Lehmann's bounds on two ¹A₁ levels of HeH₄⁴⁺ (centred tetrahedron, R = 3 bohr)

Two electrons move in the continuum around fixed nuclei: H(1), H(2), H(3) and H(4) form a regular tetrahedron, at a distance R from He at its centre, where R = 3. In atomic units Ĥ = h₁ + h₂ + 1/r₁₂, with h = −∇²/2 − 2/r_He − 1/r_H(1) − 1/r_H(2) − 1/r_H(3) − 1/r_H(4). Energies omit the nuclear repulsion, 4·2/3 + 6·1/4.899 ≈ 3.891. The point group is Td, with He at (0, 0, 0) and H(1) at (1.73, 1.73, 1.73) and the others placed by symmetry. In the sector ¹A₁ (totally symmetric), the levels are E₀ ≤ E₁ ≤ …, with each multiplet counted once. Enclose the lowest few together.

Energy bounds are rounded outwards (lower ones and ρ down, upper ones up), and certified gaps are rounded up. The height above E₀ and its percentage come from the printed bounds.

The states of h below −0.92 are counted by the eigenvalues above 1 of its Birman–Schwinger kernel. Expanding that in 1925 Sturmians, with a bound on the rest, shows that eigenvalue number 22 is at most 0.966, so there are only 21: 4×a₁ + 4×t₂ + e + t₁. Gaussian orbitals |i⟩ approximate those, and t₂ + 2×a₁ more, marked °, allow for correlation. Bounds on their residuals prove h ≥ Σ eᵢ|i⟩⟨i| − 0.92(1 − P), where P projects on all 26. These are the main ones used below, with their radius about the centre of charge, their mean inverse distance from each kind of centre (which shows where they sit) and their e:

orbital | √⟨r²⟩ | ⟨1/r_He⟩ | ⟨1/r_H(1)⟩ | e
1a₁ | 0.868 | 2.00 | 0.33 | −3.335
1t₂ | 2.57 | 0.49 | 0.39 | −1.882
2a₁ | 2.79 | 0.54 | 0.40 | −1.862
3a₁ | 3.2 | 0.50 | 0.38 | −1.250
4a₁ | 4.5 | 0.32 | 0.25 | −1.049
5a₁° | 3.4 | 0.99 | 0.44 | −0.558

Without repulsion a configuration has its bare energy, the sum of its e. A state with an electron outside P is only known to lie above −3.335 − 0.92 = −4.255, a ceiling on every bound from these orbitals. Bazley's projection restores part of the repulsion: by Cauchy–Schwarz, 1/r₁₂ is at least the operator that is (Q r₁₂ Q)⁻¹ on a set Q of configurations and 0 elsewhere, so that replacement lowers every level.

Alone in Q, a configuration is lifted by 1/⟨r₁₂⟩, which is less than its true ⟨1/r₁₂⟩, while the others stay at their bare energies. The lowest few are:

sector | configuration | bare | ⟨r₁₂⟩ | bare + 1/⟨r₁₂⟩ | ⟨1/r₁₂⟩
¹A₁ | (1a₁)² | −3.335 − 3.335 = −6.670 | 1.095 | −5.76 | 1.25
¹A₁ | 1a₁ 2a₁ | −3.335 − 1.862 = −5.197 | 2.730 | −4.83 | 0.505
¹A₁ | 1a₁ 3a₁ | −3.335 − 1.250 = −4.585 | 3.083 | −4.26 | 0.457
¹A₁ | 1a₁ 4a₁ | −3.335 − 1.049 = −4.384 | 4.319 | −4.15 | 0.299
¹A₁ | 1a₁ 5a₁° | −3.335 − 0.558 = −3.893 | 3.056 | −3.57 | 0.658
¹A₁ | (1t₂)² | −1.882 − 1.882 = −3.764 | 2.827 | −3.41 | 0.525
¹A₁ | (2a₁)² | −1.862 − 1.862 = −3.724 | 3.661 | −3.45 | 0.357

That projection supplies a ρ ≤ Eₙ. Take the lowest n Ritz functions ψ of K correlated Gaussians, with upper bounds λ and residuals r = (Ĥ − λ)ψ. If their matrix of (Ĥ − x)(Ĥ − ρ) has k negative eigenvalues, then at least k levels lie between x and ρ, so Eₙ₋ₖ > x. That is Lehmann's bound. Even with half its kinetic energy, h is certified to stay above −6.7. So with T the electrons' kinetic energy and any s > 0, Ĥ + c ≥ (T + s)/2 for c = 13.4 + s/2. Dividing the product by Ĥ + c gives a weighted bound, in which (ρ + c)μ takes the place of ‖r‖² when x is near λ, for a certified μ ≥ 2⟨r|(T + s)⁻¹|r⟩. For comparison, "one by one" estimates the gap from applying that to single functions from the top down, each taking as its ρ the better of the result for the level above and Bazley's bound on it.

¹A₁ has 6·7/2 (a₁⊗a₁) + 5·6/2 (t₂⊗t₂) + 1·2/2 (e⊗e) + 1·2/2 (t₁⊗t₁) = 38 configurations. With Q made from the lowest orbitals:

orbitals | size of Q | E₀ ≥ | E₁ ≥ | E₂ ≥
1 | 1 | −5.758 | −5.197 | −4.585
4 | 2 | −5.755 | −5.197 | −4.585
5 | 4 | −5.734 | −4.797 | −4.585
8 | 6 | −5.730 | −4.797 | −4.585
11 | 10 | −5.717 | −4.787 | −4.384
21 | 22 | −5.709 | −4.778 | ceiling
24 | 27 | −5.699 | −4.776 | ceiling
26 | 38 | −5.664 | −4.757 | ceiling

Take n = 2, ρ = −4.255, s = 5 and c = 15.9. In brackets is each Ritz value's gap to its weighted lower bound, with both rounded outwards:

K | λ₀ | λ₁ | seconds
4 | −5.498 (2.913) | −4.594 (2.053) | 0.4
8 | −5.549 (0.504) | −4.702 (0.943) | 1.1
16 | −5.570 (0.067) | −4.724 (0.311) | 3.3
32 | −5.5739 (0.0075) | −4.731 (0.034) | 12
64 | −5.57429 (0.00074) | −4.7317 (0.0033) | 45
128 | −5.574322 (0.000075) | −4.73178 (0.00032) | 170

At K = 128, the certified gaps compare with the estimates from the matrix's diagonal alone:

level | ‖r‖²/(ρ − λ) | unweighted gap | μ(ρ + c)/(ρ − λ) | weighted gap | one by one
E₀ | 0.145/1.319322 ≈ 0.11 | 0.12 | 8.34×10⁻⁶·11.645/1.319322 ≈ 7.4×10⁻⁵ | 0.000075 | 0.00011
E₁ | 0.164/0.47678 ≈ 0.34 | 0.35 | 1.27×10⁻⁵·11.645/0.47678 ≈ 0.00031 | 0.00032 | 0.00031

level | leading configurations (uncertified) | best enclosure | height above E₀
E₀ | (1a₁)² 91%, 1a₁ 2a₁ 6% | [−5.574397, −5.574322] | —
E₁ | 1a₁ 2a₁ 85%, 1a₁ 3a₁ 7% | [−4.73210, −4.73178] | [0.842222, 0.842617] (±0.023%)